The vertical singlet–triplet gap of thioacetamide, by partitioning

Thioacetamide, C₂H₅NS, has the SMILES CC(N)=S, whose order numbers its heavy atoms. The conformer taken has these (x, y, z) in Å and their images under x → −x: C1 (0, −0.55, 0.96), C2 (0, 0.58, −0.04), N3 (0, 0.19, −1.33), S4 (0, 2.15, 0.39), H on C1 (0, −1.54, 0.48), H on C1 (−0.88, −0.47, 1.60), H on N3 (0, −0.78, −1.60), H on N3 (0, 0.89, −2.06). Ĥ is the Coulomb Hamiltonian of 24 electrons (16 more are frozen) in 14 orbitals: 8a′² 9a′² 10a′² 11a′² 12a′² 13a′² 2a″² 14a′² 3a″² 15a′² 4a″² 16a′² of Hartree–Fock (RHF) in cc-pVDZ, and the lowest 2 of the 9 virtual combinations closest to the STO-3G space. Its rounded integrals define a finite-basis problem, not the continuum one. Energies are in mEh, with totals counted from E(RHF) = −530.640 Eh. The Fock levels are 8a′ −1266 (52% on N3), 9a′ −1043 (27% on C1), 10a′ −951 (35% on S4), 11a′ −790 (39% on N3), 12a′ −728 (51% on N3), 13a′ −628 (33% on C1), 2a″ −605 (42% on C1), 14a′ −563 (45% on C1), 3a″ −505 (57% on N3), 15a′ −494 (57% on S4), 4a″ −329 (72% on S4), 16a′ −316 (94% on S4), 5a″ 212 (60% on C2) and 17a′ 490 (39% on S4). Percentages are uncertified weights of orbitals on atoms and, below, of vectors in excitations i → a of the RHF determinant (only the largest are listed). The active orbitals are then relaxed to minimize the mean energy of the two states below (CASSCF), and keep their names.

Bound G = E(triplet) − E(singlet) between the lowest states of each spin in these orbitals (labels in Cs), from growing sets of perturbatively selected configurations. Bounds are rounded outwards. Widths are taken from the printed bounds; other table entries, intermediate steps and diagnostics use unrounded values.

As an exception, the bounds on G come from the printed bounds on the two energies. The Ritz bound U is rounded up.

Each set starts from the heaviest configuration in its spin's lowest state, as found by an untimed diagonalization. The kept configurations give a Ritz bound U, with residual r. Replacing Ĥ's block among the others by anything smaller gives a lower bound, as a small Schur complement. Two choices are a flat floor q, and a scaled diagonal U + κ(D − U), with D each configuration's mean energy. The best q and κ are found from that whole block, and proved by Cholesky factorizations. For small r, the scaled bound is usually about U − e₂/κ, where e₂ = Σr²/(D − U) is the second-order correction.

The singlet (1665 ¹A′ states) starts from RHF's occupations. Its largest second-order terms are 12.4 (15a′ 4a″ → 5a″ 17a′), 9.89 (4a″² → 5a″²) and 5.64 (15a′² → 17a′²). With a residual norm of 246.86 and q = 182, the flat bound is 93.89 − √(88.11² + 246.86²) ≈ −168.3.
kept | ms | U | ‖r‖ | q | flat bound | e₂ | κ | scaled bound | state that limits κ
1 | 1400 | 5.8 | 247 | 182 | −168.3 | 55.2 | 0.47 | −90.5 | 73% 4a″ → 5a″
6 | 1300 | −20.2 | 186 | 354 | −97.4 | 23.6 | 0.59 | −58.7 | 55% 16a′² → 5a″²
28 | 1400 | −34.6 | 127 | 412 | −69.6 | 8.50 | 0.60 | −48.9 | 54% 16a′² → 5a″²
103 | 1200 | −42.5 | 49.7 | 413 | −48.6 | 1.07 | 0.64 | −44.3 | 26% 16a′ → 17a′
297 | 1300 | −43.54 | 19.0 | 425 | −44.41 | 0.124 | 0.68 | −43.74 | 4.5% 13a′ 14a′ 15a′² → 5a″² 17a′²
749 | 2400 | −43.673 | 5.03 | 1142 | −43.697 | 0.00735 | 0.70 | −43.686 | 11% 10a′ 2a″ 14a′ 3a″ → 5a″² 17a′²
With 297 kept, the scaled bound is 0.059 under the uncertified −43.681, and the flat one 0.73. Plain U − e₂ is no bound: with 28 kept it gives −43.10, above that −43.681.

The triplet (2040 ³A″ states) starts from 16a′ → 5a″. Its largest second-order terms are 17.9 (15a′ 16a′ → 5a″ 17a′), 17.9 (4a″ 16a′ → 5a″²) and 5.63 (15a′ 4a″ 16a′ → 5a″² 17a′). With a residual norm of 252.75 and q = 238, the flat bound is 191.00 − √(47.00² + 252.75²) ≈ −66.1.
kept | ms | U | ‖r‖ | q | flat bound | e₂ | κ | scaled bound | state that limits κ
1 | 3000 | 144.1 | 253 | 238 | −66.1 | 75.1 | 0.45 | 24.7 | 83% 15a′ → 5a″
9 | 2200 | 114.0 | 184 | 238 | −22.4 | 25.1 | 0.50 | 66.7 | 79% 15a′ → 5a″
31 | 2300 | 98.5 | 126 | 242 | 20.5 | 9.03 | 0.55 | 82.0 | 80% 15a′ → 5a″
119 | 2000 | 91.2 | 61.6 | 400 | 78.0 | 2.01 | 0.62 | 87.8 | 19% 4a″ → 17a′
354 | 2100 | 89.17 | 17.7 | 406 | 88.02 | 0.139 | 0.63 | 88.93 | 21% 4a″ → 17a′
919 | 4200 | 89.026 | 4.67 | 723 | 88.986 | 0.00751 | 0.69 | 89.012 | 7.5% 10a′ 13a′ 2a″ 14a′ → 5a″² 17a′²
With 354 kept, the scaled bound is 0.087 under the uncertified 89.017, and the flat one 1.0. Plain U − e₂ is no bound: with 31 kept it gives 89.47, above that 89.017. Ignoring the signs outside the kept 354, as Gershgorin's discs do, would cut κ from 0.63 to −0.35.

Factorizations show that no other symmetry of either spin in this space falls below its bound. Row by row, with the better lower bound, G lies in [18.9, 234.6], [86.9, 172.7], [116.6, 147.4], [130.3, 135.5], [132.47, 132.91] and [132.685, 132.712]. The last is [3.6105, 3.6113] eV, with a width of 0.020% of the uncertified |G| = 132.7 mEh. In this space the singlet is lower, as row 1 is the first to show.

Varying C2–N3 (moving its two sides rigidly), with new orbitals and about 45% kept:
C2–N3 | singlet | energy | triplet | energy | G
1.20 Å | ¹A′, 95% RHF's occupations | [−15.780, −15.768] | ³A″, 94% 16a′ → 5a″ | [138.543, 138.555] | [154.311, 154.335]
1.35 Å | ¹A′, 94% RHF's occupations | [−43.686, −43.673] | ³A″, 94% 16a′ → 5a″ | [89.012, 89.026] | [132.685, 132.712]
1.60 Å | ¹A′, 92% RHF's occupations | [−13.031, −12.956] | ³A″, 91% 16a′ → 5a″ | [98.318, 98.385] | [111.274, 111.416]
1.80 Å | ¹A′, 90% RHF's occupations | [27.366, 27.465] | ³A″, 89% 16a′ → 5a″ | [132.68, 132.79] | [105.215, 105.424]
2.20 Å | ¹A′, 81% RHF's occupations | [98.440, 98.530] | ³A″, 78% 4a″ → 17a′ | [136.398, 136.424] | [37.868, 37.984]

So G falls at each step from 1.20 Å to 2.20 Å.